The order of the low levels of two electrons on charges 1, 1/2, 1/2, 1/2 and 1/2 (centred square, R = 3 bohr)

Two electrons move in the continuum around fixed point charges: X(2), X(3), X(4) and X(5) go round a square, at a distance R from X(1) at its centre, where R = 3. In atomic units Ĥ = h₁ + h₂ + 1/r₁₂, with h = −∇²/2 − 1/r_X(1) − (1/2)/r_X(2) − (1/2)/r_X(3) − (1/2)/r_X(4) − (1/2)/r_X(5). Energies omit the Coulomb energy among the centres, 4·(1/2)/3 + 4·(1/4)/4.243 + 2·(1/4)/6 ≈ 0.986. The point group is D4h, with X(1) at (0, 0, 0) and X(2) at (3.00, 0, 0) and the others placed by symmetry. Levels are numbered 1¹A₁g, 2¹A₁g, … in each sector. How much of their order can be proved?

Bounds are rounded outwards (lower ones down, upper ones up). Gaps come from the printed numbers.

The states of h below −0.221 are counted by the eigenvalues above 1 of its Birman–Schwinger kernel. Expanding that in 1425 Sturmians, with a bound on the rest, shows that eigenvalue number 29 is at most 0.975, so there are only 28: 5×a₁g + 5×eu + 3×a₂u + 2×b₁g + 2×b₂g + 2×eg + b₂u + b₁u. Gaussian orbitals |i⟩ approximate those, and a₂u + 2×a₁g + eu + b₁g + b₂g + eg more allow for correlation. Bounds on their residuals prove h ≥ Σ eᵢ|i⟩⟨i| − 0.221(1 − P), where P projects on all 37. These are the main ones used below, with their radius about the centre of charge, their mean inverse distance from each kind of centre (which shows where they sit) and their e:

orbital | √⟨r²⟩ | ⟨1/r_X(1)⟩ | ⟨1/r_X(2)⟩ | e
1a₁g | 1.68 | 1.01 | 0.34 | −1.1671
1eu | 3.17 | 0.39 | 0.35 | −0.7383
2a₁g | 3.75 | 0.49 | 0.31 | −0.6331
1a₂u | 3.30 | 0.39 | 0.27 | −0.6083
1b₁g | 3.9 | 0.30 | 0.36 | −0.5611

Without repulsion a configuration has its bare energy, the sum of its e. A state with an electron outside P is only known to lie above −1.1671 − 0.221 = −1.3881, a ceiling on every bound from these orbitals. Bazley's projection restores part of the repulsion: by Cauchy–Schwarz, 1/r₁₂ is at least the operator that is (Q r₁₂ Q)⁻¹ on a set Q of configurations and 0 elsewhere, so that replacement lowers every level. Here Q holds all 1369 products, and the true Ĥ in the same space gives upper bounds (31 s). Each gap is relative to the level's distance below the one-electron ion at −1.167.

level | leading configuration (uncertified) | its bare energy | lower | upper | gap
1¹A₁g | (1a₁g)² 83% | −1.1671 − 1.1671 = −2.3342 | −1.837 | −1.817 | 3.1%
1³Eu | 1a₁g 1eu 94% | −1.1671 − 0.7383 = −1.9054 | −1.615 | −1.609 | 1.4%
1¹Eu | 1a₁g 1eu 86% | −1.1671 − 0.7383 = −1.9054 | −1.565 | −1.554 | 2.8%
1³A₁g | 1a₁g 2a₁g 92% | −1.1671 − 0.6331 = −1.8002 | −1.534 | −1.527 | 1.9%
1³A₂u | 1a₁g 1a₂u 89% | −1.1671 − 0.6083 = −1.7754 | −1.490 | −1.486 | 1.3%
1¹B₁g | 1a₁g 1b₁g 88% | −1.1671 − 0.5611 = −1.7282 | −1.470 | −1.461 | 3.1%
1³B₁g | 1a₁g 1b₁g 93% | −1.1671 − 0.5611 = −1.7282 | −1.469 | −1.462 | 2.4%
2¹A₁g | 1a₁g 2a₁g 54% | −1.1671 − 0.6331 = −1.8002 | −1.466 | −1.446 | 7.2%
1¹A₂u | 1a₁g 1a₂u 76% | −1.1671 − 0.6083 = −1.7754 | −1.461 | −1.454 | 2.4%

The same calculation puts every other level at −1.393 or above, so exactly 4·1 + 1·2 + 3·3 + 1·6 = 21 states lie lower, counting each level's spin and spatial degeneracy. The proved order is 1¹A₁g < 1³Eu < 1¹Eu < 1³A₁g < 1³A₂u < {1¹B₁g, 1³B₁g, 2¹A₁g, 1¹A₂u}, with chains of overlapping enclosures in braces. Within braces, 1³B₁g lies below 1¹A₂u. Repulsion puts 1³B₁g below 1¹A₂u, although 1a₁g 1b₁g starts 0.0472 above 1a₁g 1a₂u.

Separate Temple–Lehmann bounds with correlated Gaussians narrow 1¹A₁g to [−1.82110225, −1.82109326], 1³Eu to [−1.6104133, −1.6103436], 1¹Eu to [−1.557188, −1.557059] and 2¹A₁g to [−1.45120, −1.45035]. That sharpens the order to 1¹A₁g < 1³Eu < 1¹Eu < 1³A₁g < 1³A₂u < {1¹B₁g, 1³B₁g, 1¹A₂u} < 2¹A₁g. Within braces, 1³B₁g lies below 1¹A₂u.

Where one configuration makes up at least half of both a triplet and a singlet of the same symmetry, the best of these enclosures test Hund's rule. The means are those of the pure configuration in each spin:

configuration | levels | ⟨r₁₂⟩ | ⟨1/r₁₂⟩ | singlet − triplet | lower level
1a₁g 1eu | 1³Eu, 1¹Eu | 3.62, 3.06 | 0.320, 0.415 | [0.0531556, 0.0533543] | triplet
1a₁g 2a₁g | 1³A₁g, 2¹A₁g | 3.89, 3.70 | 0.294, 0.417 | [0.07580, 0.08365] | triplet
1a₁g 1a₂u | 1³A₂u, 1¹A₂u | 3.63, 3.22 | 0.322, 0.401 | [0.025, 0.036] | triplet
1a₁g 1b₁g | 1³B₁g, 1¹B₁g | 4.00, 3.95 | 0.284, 0.306 | [−0.008, 0.008] | undecided